Twelve spin-½ electrons on Haldane's sphere at 2l = 8 with V₀ repulsion, total spin 0

N = 12 spin-½ electrons share the 9 orbitals of one Landau level on a sphere, a finite shell with l = 4. That is the value 2l = (3/4) N − 1 of the singlet ν = 4/3 state. With n_m the number of pairs of angular momentum 2l − m (spin triplets for odd m, singlets otherwise), and Haldane's pseudopotentials V_m as coefficients,
H = n₀.
Bound the lowest energy E with total spin S = 0.

Bounds are rounded outwards (lower ones down, upper ones up), and the certificate's constant down. Gaps come from the printed numbers.

The 9 numbers n_m ≥ 0 sum to 66, of which S(S + 1)/2 + 3N(N − 2)/8 = 45 are triplets. Spread evenly over the pair states they give 7.93333, the mean energy of all 2,520 states with S = S_z = 0. The best S = 0 vector in 500 occupation states (70 ms) gives E ≤ 5.66667. Gaps to the upper bound are given as shares of the 2.26666 gained below that mean.

Minimizing ⟨H⟩ over mean n_m, under conditions that every state obeys, bounds E from below. The rank-k density multipole has the square G_k = 12 + 2 Σ R_k(m) n_m ≥ 0, where the 6j symbol in R_k(m) = 9(−1)^m{4 4 8−m; 4 4 k} makes it a polynomial in x = (8 − m)(9 − m)/40 − 1: R₁ = x, R₂ = (120 x² + 3 x − 40)/77. The spin density gives G′_k = 36 + 2 (Σ_triplet − 3 Σ_singlet) R_k n_m ≥ 0. The six holes form h_m = n_m − (1/3) w_m ≥ 0 pairs in a channel of w_m states, so n₀ ≥ 17/3, n₁ ≥ 15, n₂ ≥ 13/3 and so on.
The G_k with k ≤ 2 leave the bound at the trivial 0.
With G₁, …, G₃ alone, the minimum 0.83916 has n₀ ≈ 0.83916, n₁ = 360/11, n₄ ≈ 17.04, n₅ = 135/11 and n₆ = 240/77, where R₃ ≈ 0.255, −0.509, 0.474, 0.248, −0.217 and G₁ = G₂ = G₃ = 0.
With G₁, …, G₄ alone, the minimum 3.27735 has n₀ ≈ 3.277356, n₁ ≈ 25.80, n₃ ≈ 12.16, n₄ ≈ 17.02, n₇ = 500/71 and n₈ = 50/71, where R₄ ≈ 0.098, −0.392, 0.290, −0.233, 0.500, 1.000 and G₁ = G₂ = G₃ = G₄ = 0.
With G₁, …, G₅ alone, the minimum 3.65641 has n₀ ≈ 3.65641, n₁ ≈ 24.29, n₃ ≈ 20.44, n₄ ≈ 4.20, n₆ = 13.12, n₇ = 4/15 and n₈ = 2/75, where R₅ ≈ 0.028, −0.182, −0.295, −0.290, 0.432, −0.250, −1.000 and G₁ = G₂ = G₃ = G₄ = G₅ = 0.
With G₁, …, G₆ alone, the minimum 3.78321 has n₀ ≈ 3.783217, n₁ ≈ 23.27, n₂ = 36/11, n₃ = 616/39, n₄ ≈ 5.03, n₅ = 196/33, n₆ = 76/11 and n₈ = 2, where R₆ ≈ 0.006, −0.053, 0.210, −0.421, 0.360, 0.155, −0.514, 1.000 and G₁ = G₂ = G₃ = G₄ = G₅ = G₆ = 0.
Each row gives the bound, and the multipole that its minimum violates most (relative to its constant term), both from unrounded n_m.
conditions | E ≥ | gap | worst multipole | time
G_k, k ≤ 2 | 0.00000 | 250% | G₃ = −36 | <1 ms
G_k, k ≤ 3 | 0.83916 | 213% | G₄ = −34 | <1 ms
G_k, k ≤ 4 | 3.27735 | 105% | G₅ = −19 | <1 ms
G_k, k ≤ 5 | 3.65641 | 89% | G₆ = −18 | <1 ms
G_k, k ≤ 6 | 3.78321 | 83% | G′₂ = −20 | 1 ms
all G_k, G′_k | 3.79120 | 83% | all ≥ 0 | 2 ms
+ holes | 5.66666 | 0.00044% | all ≥ 0 | 4 ms

A rounded certificate for the full linear program subtracts
h₀
from H, leaving the constant 5.6666666 and pair energies ≥ 0.0000000. So E ≥ 0 + 5.6666666 ≥ 5.66666.

In all, 5.66666 ≤ E ≤ 5.66667.

The mean n_m at each optimum, and the structure factor from all the unrounded n_m (uncertified):
m | x | spread evenly | linear program | best trial
0 | 0.80 | 7.93 | 5.67 | 5.67
1 | 0.40 | 18.75 | 19.58 | 18.72
2 | 0.05 | 6.07 | 5.82 | 7.75
3 | −0.25 | 13.75 | 15.42 | 13.49
4 | −0.50 | 4.20 | 3.93 | 4.70
5 | −0.70 | 8.75 | 7.00 | 8.96
6 | −0.85 | 2.33 | 3.32 | 2.40
7 | −0.95 | 3.75 | 3.00 | 3.84
8 | −1.00 | 0.47 | 2.26 | 0.49
G_k/12 for k = 1, …, 8, linear program: 0, 0.32, 0, 0.75, 0, 0.44, 0.18, 0.96.
Best trial: 0.04, 0.11, 0.29, 0.44, 0.52, 0.52, 0.46, 0.41.

The same conditions, spin by spin, put each of S = 0, 1, 2 and 3 between 5.66666 and 5.66667.
No spin is excluded for the ground state. A Zeeman term −B S_z forces S = 3 when B > 0.00001.